# Onsager's bound, improved by the squares of the random-phase approximation: one C–H σ bond and one C–Se π bond of selenoformaldehyde with its C–H4 bond stretched to 1.25 Å

Selenoformaldehyde (CH₂Se, SMILES C=[Se]), with its C–H4 bond stretched from 1.08 to 1.25 Å. Bond lengths in Å: C–Se 1.74. We keep 4 electrons in 4 localized RHF/def2-SVP orbitals, and freeze the other 38. Filled in the mean field: 1 = σ(C–H4), 2 = π(C–Se). Empty: 3 = π*(C–Se), 4 = σ*(C–H4).

H = Σ h_pq E_pq + ½ Σ (pq|rs) (E_pq E_rs − δ_qr E_ps), where E_pq = a†_p↑ a_q↑ + a†_p↓ a_q↓. It is defined by these rounded integrals, in millihartree, with h_pq = h_qp and (pq|rs) = (qp|rs) = (rs|pq). Any others are zero.
h11 = −1918, h22 = −1379, h33 = −1301, h44 = −1223, h14 = −126, h23 = −233
(11|11) = 650, (11|22) = 312, (11|33) = 380, (11|44) = 601, (22|22) = 378, (22|33) = 381, (22|44) = 309, (33|33) = 431, (33|44) = 377, (44|44) = 606
(12|12) = 12, (13|13) = 25, (14|14) = 155, (23|23) = 115, (24|24) = 8, (34|34) = 19
(11|14) = 11, (11|23) = 119, (22|14) = 61, (22|23) = 12, (33|14) = 92, (33|23) = 67, (44|14) = −6, (44|23) = 115
(12|13) = 17, (12|24) = 8, (12|34) = 13, (13|24) = 12, (13|34) = 20, (14|23) = 42, (24|34) = 12

Proved bounds are rounded outwards, the gaps between them come from the printed numbers, and a number after “at most” is rounded up. Means, estimates and other approximate numbers below are rounded one at a time, so a list of them can miss its exact total in the last digit, and one that shows as zero may just be small. The bounds and gains that are used to compare choices come from unrounded coefficients, so a proof with rounded ones can differ from them. Choices that are combined are tuned again together, so their gains do not simply add.

The aim is to bound the lowest energy E of 4 electrons from below, by writing H as nonnegative operators plus a one-electron operator. Write E12 for E_pq with p = 1 and q = 2, n1 = E11, T12 = E12 + E21 and |A|² = A†A.

## The repulsion as a sum of squares

Measure the densities from their mean-field values: δn1 = n1 − 2, δn2 = n2 − 2, δn3 = n3 and δn4 = n4. Let X_pq be δn_p for p = q and T_pq for p < q, and W = ½ Σ (pq|rs) X_pq X_rs, summed over p ≤ q and r ≤ s. Then H − W = Σ h_pq E_pq + J − S. Here J is the mean field's Hartree potential less its Hartree energy, and S = ½ Σ (pr|rq) E_pq is the self-interaction:
J = −3304 + 1924 n1 + 1380 n2 + 1522 n3 + 1820 n4 + 144 T14 + 262 T23
S = 421 n1 + 256.5 n2 + 295 n3 + 394 n4 + 16.5 T14 + 54 T23

With exact Coulomb integrals W would be a sum of squares, but with these rounded ones, completing squares in the order δn1, δn2, δn3, δn4, T12, T13, T14, T23, T24, T34 gives the last of them the weight 0, where a positive one is wanted. A numerical search for a cheap repair leads us to add 0.5 T34² to W, and take it off again with T34² ≤ 2 n3 + 2 n4. This holds because T_pq² is at most 0, 1, 4, 1 and 0 when orbitals p and q hold 0, 1, 2, 3 and 4 electrons.

Completing the square in each X in turn (a Cholesky factorization) writes W as a sum of squares of Hermitian operators, whose weights are all positive: δn1 325, δn2 114, δn3 18, δn4 23, T12 6.0, T13 0.46, T14 42, T23 22, T24 1.1, T34 0.50. Dropping W, as Onsager did, leaves
H ≥ −3304 − 415 n1 − 255.5 n2 − 75 n3 + 202 n4 + 1.5 T14 − 25 T23
A one-electron operator is least when the lowest eigenvectors of its matrix are filled with two electrons each. Its eigenvalues, rounded down, are −415.1, −258.9, −71.7 and 202, so E ≥ −3304 − 2·415.1 − 2·258.9 = −4652. Here and below, weights and slacks are shown rounded, but the weights' signs and the bounds on the eigenvalues were checked in exact arithmetic.

## A trial state

H is small enough to diagonalize numerically, so we use the ground state and its energy to choose a short trial state, allowing up to seven configurations and 26 determinants in all. For an upper bound, mix these configurations, where |2↑↓0⟩ means a†_1↑ a†_1↓ a†_2↑ a†_3↓ acting on the vacuum, and so on:
φ1 = |2200⟩
φ2 = |2020⟩
φ3 = |0202⟩
φ4 = |↑↑↓↓⟩ − 2|↑↓↑↓⟩ + |↑↓↓↑⟩ + |↓↑↑↓⟩ − 2|↓↑↓↑⟩ + |↓↓↑↑⟩
φ5 = |0022⟩
φ6 = |2↑↓0⟩ − |2↓↑0⟩
φ7 = |0220⟩
The determinant |2200⟩ has the energy −2·1918 − 2·1379 + 650 + 378 + 4·312 − 2·12 = −4342. By the Slater–Condon rules, the lower triangle of ⟨φi|H + 4342|φj⟩ is
φ1: 0
φ2: 115, 455
φ3: 155, 0, 1342
φ4: 252, 174, 174, 11982
φ5: 0, 155, 115, 252, 1801
φ6: 0, 110, 0, 180, 0, 638
φ7: 25, 12, 19, −78, 8, −34, 1085
Take ψ = 100 φ1 − 24 φ2 − 11 φ3 − 2 φ4 + 3 φ5 + 4 φ6 − 2 φ7. Then ⟨ψ|H + 4342|ψ⟩ = −531415 and ⟨ψ|ψ⟩ = 10790, so E ≤ −4342 − 531415/10790 ≤ −4391.2.

## Where the slack is

Dropping W treats every X as if it could stay at zero. But in |2200⟩ a transition density T_ia, from an orbital i to an emptier orbital a, has ⟨T_ia²⟩ = n_i − n_a, so the loss should be near ½ Σ (n_i − n_a)(ia|ia) = 25 + 155 + 115 + 8 = 303. The bounds are in fact about 260.8 apart, of which ⟨W⟩ in ψ is 217.7, and 42.9 is the one-electron operator's mean in ψ above its minimum. Making W positive costs 0.1. Rounding accounts for the remaining 0.1.

## Squares that nearly vanish on the ground state

The de-excitation E_ia gives zero on the mean-field state, so a square built around it wastes little. With a little T_ia added, w E_ia + c T_ia = (w + c) E_ia + c E_ai has the form of an annihilation operator of the random-phase approximation. For any C = Σ c_pq X_pq and w > 0,
|w E_ia + C|²/w = w E_ai E_ia + ½ (T_ia C + C T_ia) + C²/w + ½ [E_ai − E_ia, C].
The two middle terms come out of W. The commutator is a one-electron operator, by [E_pq, E_rs] = δ_qr E_ps − δ_ps E_rq. The first term has to be paid for by the gap between the two orbitals' levels, which are the coefficients of n_i and n_a in the bound on H above. The operator E_ai E_ia is at most 2, and vanishes if a is empty or i is full, so for any split w = u + v with u, v ≥ 0,
2u (2 − n_i) + 2v n_a − w E_ai E_ia ≥ 0.
Subtracting this from H raises level i by 2u and lowers level a by 2v. For an estimate take C = c T_ia alone. It uses up the term ½ K T_ia² of W, where K = (ia|ia), when c + c²/w = K/2, and its commutator c (n_a − n_i) then gains c for each electron that i has more than a. The levels meet when 2w + 2c reaches their gap Δ, which gives c = KΔ/(2K + 2Δ).

| excitation i → a | K | Δ | c | w | estimated gain |
| --- | --- | --- | --- | --- | --- |
| 1 → 3 | 25 | 340 | 11.6 | 158 | 23 |
| 1 → 4 | 155 | 617 | 62 | 247 | 124 |
| 2 → 3 | 115 | 180.5 | 35 | 55 | 70 |
| 2 → 4 | 8 | 457.5 | 4 | 225 | 8 |

Excitations that share an orbital have to share its distance from the Fermi level, so begin with the best set that share none, leaving out any that gains under a tenth as much as the largest. That is 1 → 4 and 2 → 3, for an estimated gain of 194. Once T_ia² is used up, W can stay positive only if its other terms with T_ia go too. So each further X_pq enters C with about (ia|pq)/(1 + 2c/w), less whatever any other squares already take of that coupling. Since all the levels have to fit around one Fermi level, we take w and its split into u and v from a numerical optimization of every coefficient, and then tune them to suit this rule for C.

For 1 → 4 take u = 94 and v = 140:
376 − 188 n1 + 280 n4 − 234 E41E14 ≥ 0
|234 E14 + C14|²/234 ≥ 0, with C14 = 61.1 T14 + 2 δn1 + 40 δn2 + 58 δn3 − 9 δn4 + 21.4 T23
½ [E41 − E14, C14] = −61.1 n1 + 61.1 n4 + 5.5 T14

For 2 → 3 take u = 24 and v = 17:
96 − 48 n2 + 34 n3 − 41 E32E23 ≥ 0
|41 E23 + C23|²/41 ≥ 0, with C23 = 31.4 T23 + 47 δn1 + 2 δn2 + 22 δn3 + 46 δn4 + 3.7 T14
½ [E32 − E23, C23] = −31.4 n2 + 31.4 n3 − 10 T23

Subtract all these nonnegative operators from H. An exact Cholesky factorization confirms that what remains of W is still a sum of squares. Its terms in the T_ia² are roughly
13 T13² + 0.11 T14² + 0.095 T23² + 4.0 T24²
Dropping it leaves
H ≥ −3776 − 165.9 n1 − 176.1 n2 − 140.4 n3 − 139.1 n4 − 4 T14 − 15 T23
Its eigenvalues, rounded down, are −181.6, −166.5, −138.6 and −135, so E ≥ −3776 − 2·181.6 − 2·166.5 = −4472.2.

The lower bound is at most 81.0 below the upper bound. Evaluating each nonnegative part in ψ shows where that slack lies.

| part | slack |
| --- | --- |
| the bound on E41E14 | 6.3 |
| the square for 1 → 4 | 6.9 |
| the bound on E32E23 | 4.6 |
| the square for 2 → 3 | 12.1 |
| making W positive | 0.1 |
| what remains of W | 35.6 |
| the one-electron part | 15.5 |
| rounding of the total and of the rows above | −0.1 |

## What to add next

- A square for another excitation takes its exchange integral out of W, but competes for the same gaps.
- The bound on E_ai E_ia is loose when both electrons have moved from i to a. Squares of pair operators can put that slack to use. A plain square leaves a loss of K − 2c = K²/(K + Δ), which is roughly twice the pair's true correlation energy, so they should win back about half of that.
- Any sum q of the δn is an integer, so q(q + 1) ≥ 0 and q(q − 1) ≥ 0. Subtracting a multiple of the first spends some of W to lower those orbitals' levels, and of the second to raise them, which can leave more room for u and v.
- A leftover term in T_ia lets the one-electron part mix i and a without paying any repulsion. Centring the squares on another density adds that density's potential, which can cancel the term.

With every coefficient optimized numerically, the inequalities used so far would give about −4469.7. The table has a selection of candidates. The last column is how much each candidate would add to that, optimized in the same way (computed, not proved).

| candidate | evidence | gain |
| --- | --- | --- |
| a square for 1 → 3 | what remains of W's T13² term is 22 in ψ, and level 3 is now 26 above level 1 | 8.9 |
| a square for 2 → 4 | what remains of W's T24² term is 7 in ψ, and level 4 is now 37 above level 2 | 8.5 |
| pair squares for 1 → 4 | ½ K²/(K + Δ) ≈ 15.6 | 11.3 |
| pair squares for 2 → 3 | ½ K²/(K + Δ) ≈ 22.4 | 14.6 |
| a downward shift of levels 1 and 4 | now at −166 and −139 | 0.0 |
| an upward shift of levels 2 and 3 | now at −176 and −140 | 0.0 |
| new centres | T23 has the coefficient −15, and level 3 is now 36 above level 2 | 17.4 |

Go through the best candidates in order of gain, keeping each that still adds enough to those already kept, up to three now and two more in a second and last round. What counts as enough is set afresh in each round, from its best gain and the distance to the upper bound. Take new centres, pair squares for 2 → 3 and pair squares for 1 → 4, for a bound of about −4429.8.

After that the others would add: a square for 1 → 3, 14.9; a square for 2 → 4, 5.0; a downward shift of levels 1 and 4, 0.0; an upward shift of levels 2 and 3, 0.0.

Take a square for 1 → 3 and a square for 2 → 4 as well, for a bound of about −4411.5.

## The improved proof

Start again from Onsager's form of H, with new weights and with operators D in place of the C. The weights are found as before, and the D follow the same rule as the C. With that rule and the rounding, the proof can fall short of the optimized bound.

With the pair operator P_p = a_p↓ a_p↑, the bound on E_ai E_ia still holds after subtracting 2u |P_i†|² + 2v |P_a|². Put in their place 2u |P_i† + t P_a†|² + 2v |P_a + t P_i|², which nearly vanish if −t is near the amplitude for moving the pair from i to a. Since 2 (P_a†P_i + P_i†P_a) = T_ia² − 2 E_ai E_ia + n_a − n_i, 2|P_i|² ≤ n_i and 2|P_a†|² ≤ 2 − n_a, that gives
2u (2 − n_i) + 2v n_a + ½ s (T_ia² + n_a − n_i) + u t² (2 − n_a) + v t² n_i − w E_ai E_ia ≥ 0,
where s = 2 (u + v) t and w = u + v + s. We round u t² and v t² up.

For 1 → 4 take u = 48, v = 141 and s = 55, so that t ≈ 0.15:
194.2 − 120.5 n1 + 308.4 n4 + 27.5 T14² − 244 E41E14 ≥ 0
|244 E14 + D14|²/244 ≥ 0, with D14 = 42.1 T14 − δn1 + 45 δn2 + 64 δn3 − 13 δn4 + 22.1 T23
½ [E41 − E14, D14] = −42.1 n1 + 42.1 n4 + 6 T14

For 2 → 3 take u = 28, v = 19 and s = 29, so that t ≈ 0.31:
117.4 − 68.6 n2 + 49.8 n3 + 14.5 T23² − 76 E32E23 ≥ 0
|76 E23 + D23|²/76 ≥ 0, with D23 = 29.5 T23 + 67 δn1 + 2 δn2 + 31 δn3 + 66 δn4 + 6.9 T14
½ [E32 − E23, D23] = −29.5 n2 + 29.5 n3 − 14.5 T23

For 1 → 3 take u = 33 and v = 0:
132 − 66 n1 − 33 E31E13 ≥ 0
|33 E13 + D13|²/33 ≥ 0, with D13 = 9.4 T13 + 10 T12 + 5.9 T24 + 11 T34
½ [E31 − E13, D13] = −9.4 n1 + 9.4 n3 − 5.5 T14 + 5 T23

For 2 → 4 take u = 0 and v = 10:
20 n4 − 10 E42E24 ≥ 0
|10 E24 + D24|²/10 ≥ 0, with D24 = 2.3 T24 + 3 T12 + 1.8 T13 + 5 T34
½ [E42 − E24, D24] = −2.3 n2 + 2.3 n4 + 1.5 T14 − 2.5 T23

To recentre, replace each X by X − x in the D and in what remains of W, and each E_ia in its square by E_ia − x_ia/2. These squares stay nonnegative, and the commutators don't change. The x are tuned numerically along with the weights, and x_ia tends to have the opposite sign to the leftover coefficient of T_ia:
−0.04 for δn1, −0.16 for δn2, 0.16 for δn3, 0.04 for δn4, −0.02 for T14, 0.04 for T23
The old squares minus the new ones is linear in the X, and joins the one-electron part. It is Σ (pq|rs) x_pq (X_rs − ½ x_rs) + ½ Σ (w − 2s) x_ia (T_ia − ½ x_ia). That comes to
−27.1748 + 13.46 n1 − 0.38 n2 + 8.72 n3 + 15.8 n4 + 1.52 T14 + 12.76 T23

Subtract all these nonnegative operators from H. An exact Cholesky factorization confirms that what remains of W is still a sum of squares. Its terms in the T_ia² are roughly
0.098 T13² + 0.0096 T14² + 0.048 T23² + 0.12 T24²
Dropping it leaves
H ≥ −3774.7748 − 163.54 n1 − 155.48 n2 − 154.98 n3 − 155 n4 + 1.02 T14 − 0.24 T23
Its eigenvalues, rounded down, are −163.7, −155.6, −154.9 and −154.9, so E ≥ −3774.7748 − 2·163.7 − 2·155.6 = −4413.3748.

The lower bound is at most 22.2 below the upper bound. Evaluating each nonnegative part in ψ shows where that slack lies.

| part | slack |
| --- | --- |
| the bound on E41E14 | 1.2 |
| the square for 1 → 4 | 1.2 |
| the bound on E32E23 | 0.8 |
| the square for 2 → 3 | 2.1 |
| the bound on E31E13 | 1.9 |
| the square for 1 → 3 | 6.6 |
| the bound on E42E24 | 0.6 |
| the square for 2 → 4 | 1.9 |
| making W positive | 0.1 |
| what remains of W | 5.0 |
| the one-electron part | 0.8 |

## Result

So, rounding outwards, −4413.4 ≤ E ≤ −4391.2 is proved for this Hamiltonian. The window is 22.2 millihartree wide, against the 49.2 by which the upper bound lies below the mean-field determinant. Diagonalizing in floating point gives E ≈ −4391.9, which isn't part of the proof.

# The same method for 4 electrons in 4 orbitals of the molecule CN=C=N

The molecule C₂H₄N₂ (SMILES CN=C=N, with its heavy atoms numbered from the left). Bond lengths in Å: C1–N2 1.42; N2–C3 1.20; C3–N4 1.21. We keep 4 electrons in 4 localized RHF/cc-pVDZ orbitals, and freeze the other 26. Filled in the mean field: 1 = σ(C1–N2), 2 = π(N2–C3). Empty: 3 = π*(N2–C3–N4), 4 = σ*(C1–N2).

H = Σ h_pq E_pq + ½ Σ (pq|rs) (E_pq E_rs − δ_qr E_ps), where E_pq = a†_p↑ a_q↑ + a†_p↓ a_q↓. It is defined by these rounded integrals, in millihartree, with h_pq = h_qp and (pq|rs) = (qp|rs) = (rs|pq). Any others are zero.
h11 = −2574, h22 = −1991, h33 = −1185, h44 = −1409, h12 = 2, h13 = −76, h14 = 279, h23 = −220, h24 = −3, h34 = −14
(11|11) = 754, (11|22) = 489, (11|33) = 363, (11|44) = 672, (22|22) = 555, (22|33) = 447, (22|44) = 440, (33|33) = 517, (33|44) = 328, (44|44) = 671
(12|12) = 34, (13|13) = 21, (14|14) = 161, (23|23) = 68, (24|24) = 18, (34|34) = 12
(11|12) = −2, (11|13) = 50, (11|14) = −68, (11|23) = 93, (11|24) = 1, (11|34) = −22, (22|13) = 12, (22|14) = −115, (22|23) = 51, (22|24) = 1, (22|34) = −17, (33|12) = 4, (33|13) = −10, (33|14) = −79, (33|23) = −28, (33|34) = −8, (44|12) = −2, (44|13) = 42, (44|14) = −14, (44|23) = 85, (44|24) = 1, (44|34) = −16
(12|13) = 16, (12|23) = −1, (12|24) = −20, (12|34) = −13, (13|14) = −8, (13|23) = 16, (13|24) = −11, (13|34) = −13, (14|23) = −35, (14|24) = −2, (14|34) = 16, (23|34) = −6, (24|34) = 10

The aim is to bound the lowest energy E of 4 electrons from below, by writing H as nonnegative operators plus a one-electron operator.

## The repulsion as a sum of squares

Measure the densities from their mean-field values: δn1 = n1 − 2, δn2 = n2 − 2, δn3 = n3 and δn4 = n4. Then H − W = Σ h_pq E_pq + J − S.
J = −4574 + 2486 n1 + 2088 n2 + 1620 n3 + 2224 n4 − 4 T12 + 124 T13 − 366 T14 + 288 T23 + 4 T24 − 78 T34
S = 485 n1 + 337.5 n2 + 309 n3 + 431 n4 + 6 T12 + 27.5 T13 − 57.5 T14 + 24.5 T23 − 2 T24 − 16 T34

Completing the square in each X in turn (a Cholesky factorization) writes W as a sum of squares of Hermitian operators, whose weights are all positive: δn1 377, δn2 119, δn3 77, δn4 36, T12 17, T13 3.0, T14 47, T23 12, T24 2.9, T34 0.72. Dropping W, as Onsager did, leaves
H ≥ −4574 − 573 n1 − 240.5 n2 + 126 n3 + 384 n4 − 8 T12 + 20.5 T13 − 29.5 T14 + 43.5 T23 + 3 T24 − 76 T34
Its eigenvalues, rounded down, are −574.7, −245.6, 110.6 and 406, so E ≥ −4574 − 2·574.7 − 2·245.6 = −6214.6.

## A trial state

H is small enough to diagonalize numerically, so we use the ground state and its energy to choose a short trial state, allowing up to seven configurations and 26 determinants in all. For an upper bound, mix these configurations, where |↑↓20⟩ means a†_1↑ a†_2↓ a†_3↑ a†_3↓ acting on the vacuum, and so on:
φ1 = |2200⟩
φ2 = |0202⟩
φ3 = |2020⟩
φ4 = |↑↑↓↓⟩ − 2|↑↓↑↓⟩ + |↑↓↓↑⟩ + |↓↑↑↓⟩ − 2|↓↑↓↑⟩ + |↓↓↑↑⟩
φ5 = |↑↓20⟩ − |↓↑20⟩
The determinant |2200⟩ has the energy −2·2574 − 2·1991 + 754 + 555 + 4·489 − 2·34 = −5933. By the Slater–Condon rules, the lower triangle of ⟨φi|H + 5933|φj⟩ is
φ1: 0
φ2: 161, 2083
φ3: 68, 0, 1096
φ4: −210, −132, −132, 19338
φ5: −32, 0, −16, 366, 3138
Take ψ = 100 φ1 − 8 φ2 − 6 φ3 + φ4 + φ5. Then ⟨ψ|H + 5933|ψ⟩ = −187736 and ⟨ψ|ψ⟩ = 10114, so E ≤ −5933 − 187736/10114 ≤ −5951.5.

## Where the slack is

Dropping W treats every X as if it could stay at zero. But in |2200⟩ a transition density T_ia, from an orbital i to an emptier orbital a, has ⟨T_ia²⟩ = n_i − n_a, so the loss should be near ½ Σ (n_i − n_a)(ia|ia) = 21 + 161 + 68 + 18 = 268. The bounds are in fact about 263.1 apart, of which ⟨W⟩ in ψ is 232.8, and 30.2 is the one-electron operator's mean in ψ above its minimum. Rounding accounts for the remaining 0.1.

## Squares that nearly vanish on the ground state

| excitation i → a | K | Δ | c | w | estimated gain |
| --- | --- | --- | --- | --- | --- |
| 1 → 3 | 21 | 699 | 10.2 | 339 | 20 |
| 1 → 4 | 161 | 957 | 69 | 410 | 138 |
| 2 → 3 | 68 | 366.5 | 28.7 | 155 | 57 |
| 2 → 4 | 18 | 624.5 | 8.7 | 304 | 17 |

Excitations that share an orbital have to share its distance from the Fermi level, so begin with the best set that share none, leaving out any that gains under a tenth as much as the largest. That is 1 → 4 and 2 → 3, for an estimated gain of 195. Once T_ia² is used up, W can stay positive only if its other terms with T_ia go too. So each further X_pq enters C with about (ia|pq)/(1 + 2c/w), less whatever any other squares already take of that coupling.

For 1 → 4 take u = 160 and v = 160:
640 − 320 n1 + 320 n4 − 320 E41E14 ≥ 0
|320 E14 + C14|²/320 ≥ 0, with C14 = 66.3 T14 − 43 δn1 − 79 δn2 − 58 δn3 − 5 δn4 − 5 T13 − 19.1 T23 − T24 + 11 T34
½ [E41 − E14, C14] = −66.3 n1 + 66.3 n4 + 0.5 T12 − 5.5 T13 − 19 T14 − 2.5 T34

For 2 → 3 take u = 42 and v = 42:
168 − 84 n2 + 84 n3 − 84 E32E23 ≥ 0
|84 E23 + C23|²/84 ≥ 0, with C23 = 25.1 T23 + 55 δn1 + 26 δn2 − 22 δn3 + 53 δn4 − T12 + 10 T13 − 5 T14 − 3 T34
½ [E32 − E23, C23] = −25.1 n2 + 25.1 n3 − 5 T12 − 0.5 T13 + 24 T23 + 1.5 T24

Subtract all these nonnegative operators from H. An exact Cholesky factorization confirms that what remains of W is still a sum of squares. Its terms in the T_ia² are roughly
9.2 T13² + 0.17 T14² + 0.26 T23² + 9.0 T24²
Dropping it leaves
H ≥ −5382 − 186.7 n1 − 131.4 n2 + 16.9 n3 − 2.3 n4 − 3.5 T12 + 26.5 T13 − 10.5 T14 + 19.5 T23 + 1.5 T24 − 73.5 T34
Its eigenvalues, rounded down, are −190.8, −134.3, −63.5 and 84.9, so E ≥ −5382 − 2·190.8 − 2·134.3 = −6032.2.

The lower bound is at most 80.7 below the upper bound.

| part | slack |
| --- | --- |
| the bound on E41E14 | 4.3 |
| the square for 1 → 4 | 8.2 |
| the bound on E32E23 | 0.7 |
| the square for 2 → 3 | 10.4 |
| what remains of W | 39.1 |
| the one-electron part | 17.9 |
| rounding of the total and of the rows above | 0.1 |

## What to add next

With every coefficient optimized numerically, the inequalities used so far would give about −6028.1. The table has a selection of candidates. The last column is how much each candidate would add to that, optimized in the same way (computed, not proved).

| candidate | evidence | gain |
| --- | --- | --- |
| a square for 1 → 3 | what remains of W's T13² term is 18 in ψ, and level 3 is now 204 above level 1 | 22.0 |
| a square for 2 → 4 | what remains of W's T24² term is 18 in ψ, and level 4 is now 129 above level 2 | 11.9 |
| pair squares for 1 → 4 | ½ K²/(K + Δ) ≈ 11.6 | 10.6 |
| pair squares for 2 → 3 | ½ K²/(K + Δ) ≈ 5.3 | 8.5 |
| an upward shift of levels 1 and 4 | now at −187 and −2 | 0.0 |
| a downward shift of levels 2 and 3 | now at −131 and 17 | 0.0 |
| new centres | T13 has the coefficient 27, and level 3 is now 204 above level 1 | 9.5 |

Take a square for 1 → 3, a square for 2 → 4 and pair squares for 1 → 4, for a bound of about −5982.6.

After that the others would add: pair squares for 2 → 3, 7.5; an upward shift of levels 1 and 4, 0.0; a downward shift of levels 2 and 3, 0.0; new centres, 6.5.

Take pair squares for 2 → 3 and new centres as well, for a bound of about −5971.4.

## The improved proof

Start again from Onsager's form of H, with new weights and with operators D in place of the C.

For 1 → 4 take u = 148, v = 121 and s = 61, so that t ≈ 0.11:
596 − 324.9 n1 + 270.5 n4 + 30.5 T14² − 330 E41E14 ≥ 0
|330 E14 + D14|²/330 ≥ 0, with D14 = 43.6 T14 − 47 δn1 − 88 δn2 − 65 δn3 − 4 δn4 − 4.7 T13 − 19.4 T23 − 1.5 T24 + 12 T34
½ [E41 − E14, D14] = −43.6 n1 + 43.6 n4 + 0.75 T12 − 6 T13 − 21.5 T14 − 2.35 T34

For 2 → 3 take u = 55, v = 61 and s = 26, so that t ≈ 0.11:
221.4 − 122.2 n2 + 134.3 n3 + 13 T23² − 142 E32E23 ≥ 0
|142 E23 + D23|²/142 ≥ 0, with D23 = 17.4 T23 + 67 δn1 + 32 δn2 − 28 δn3 + 65 δn4 − 2 T12 + 8.8 T13 − 8.3 T14 + 0.3 T24 − 3 T34
½ [E32 − E23, D23] = −17.4 n2 + 17.4 n3 − 4.4 T12 − T13 + 30 T23 + 1.5 T24 + 0.15 T34

For 1 → 3 take u = 56 and v = 0:
224 − 112 n1 − 56 E31E13 ≥ 0
|56 E13 + D13|²/56 ≥ 0, with D13 = 8.3 T13 + 32 δn1 + 4 δn2 − 7 δn3 + 27 δn4 + 11 T12 − 0.8 T14 + 3.5 T23 − 5 T24 − 9 T34
½ [E31 − E13, D13] = −8.3 n1 + 8.3 n3 − 1.75 T12 + 19.5 T13 + 4.5 T14 + 5.5 T23 − 0.4 T34

For 2 → 4 take u = 0 and v = 38:
76 n4 − 38 E42E24 ≥ 0
|38 E24 + D24|²/38 ≥ 0, with D24 = 7.1 T24 + 4 δn1 + δn2 − δn3 + 4 δn4 − 13 T12 − 3.4 T13 − 0.2 T14 + 0.1 T23 + 6 T34
½ [E42 − E24, D24] = −7.1 n2 + 7.1 n4 + 0.1 T12 − 6.5 T14 − 3 T23 − 1.5 T24 + 0.05 T34

To recentre, replace each X by X − x in the D and in what remains of W, and each E_ia in its square by E_ia − x_ia/2. The x are tuned numerically along with the weights, and x_ia tends to have the opposite sign to the leftover coefficient of T_ia:
−0.02 for δn1, −0.04 for δn2, 0.04 for δn3, 0.02 for δn4, 0.04 for T12, −0.14 for T13, −0.06 for T23, −0.06 for T24
The old squares minus the new ones is linear in the X, and joins the one-electron part. It is Σ (pq|rs) x_pq (X_rs − ½ x_rs) + ½ Σ (w − 2s) x_ia (T_ia − ½ x_ia). That comes to
57.6964 − 19.4 n1 − 10.1 n2 + 5.34 n3 − 15.62 n4 + 0.54 T12 − 7.56 T13 + 5.86 T14 − 12.38 T23 − 1.52 T24 + 1.54 T34

Subtract all these nonnegative operators from H. An exact Cholesky factorization confirms that what remains of W is still a sum of squares. Its terms in the T_ia² are roughly
0.053 T13² + 0.14 T14² + 0.11 T23² + 0.12 T24²
Dropping it leaves
H ≥ −5557.7036 − 103.6 n1 − 103.9 n2 − 28.66 n3 − 28.82 n4 − 2.16 T12 + 0.44 T13 − 0.14 T14 − 1.38 T23 + 1.48 T24 − 71.91 T34
Its eigenvalues, rounded down, are −106, −101.7, −100.7 and 43.1, so E ≥ −5557.7036 − 2·106 − 2·101.7 = −5973.1036.

The lower bound is at most 21.7 below the upper bound.

| part | slack |
| --- | --- |
| the bound on E41E14 | 1.1 |
| the square for 1 → 4 | 1.8 |
| the bound on E32E23 | 0.8 |
| the square for 2 → 3 | 2.6 |
| the bound on E31E13 | 1.6 |
| the square for 1 → 3 | 4.1 |
| the bound on E42E24 | 1.1 |
| the square for 2 → 4 | 3.4 |
| what remains of W | 2.9 |
| the one-electron part | 2.2 |
| rounding of the total and of the rows above | 0.1 |

## Result

So, rounding outwards, −5973.2 ≤ E ≤ −5951.5 is proved for this Hamiltonian. The window is 21.7 millihartree wide, against the 18.5 by which the upper bound lies below the mean-field determinant. Diagonalizing in floating point gives E ≈ −5952.3, which isn't part of the proof.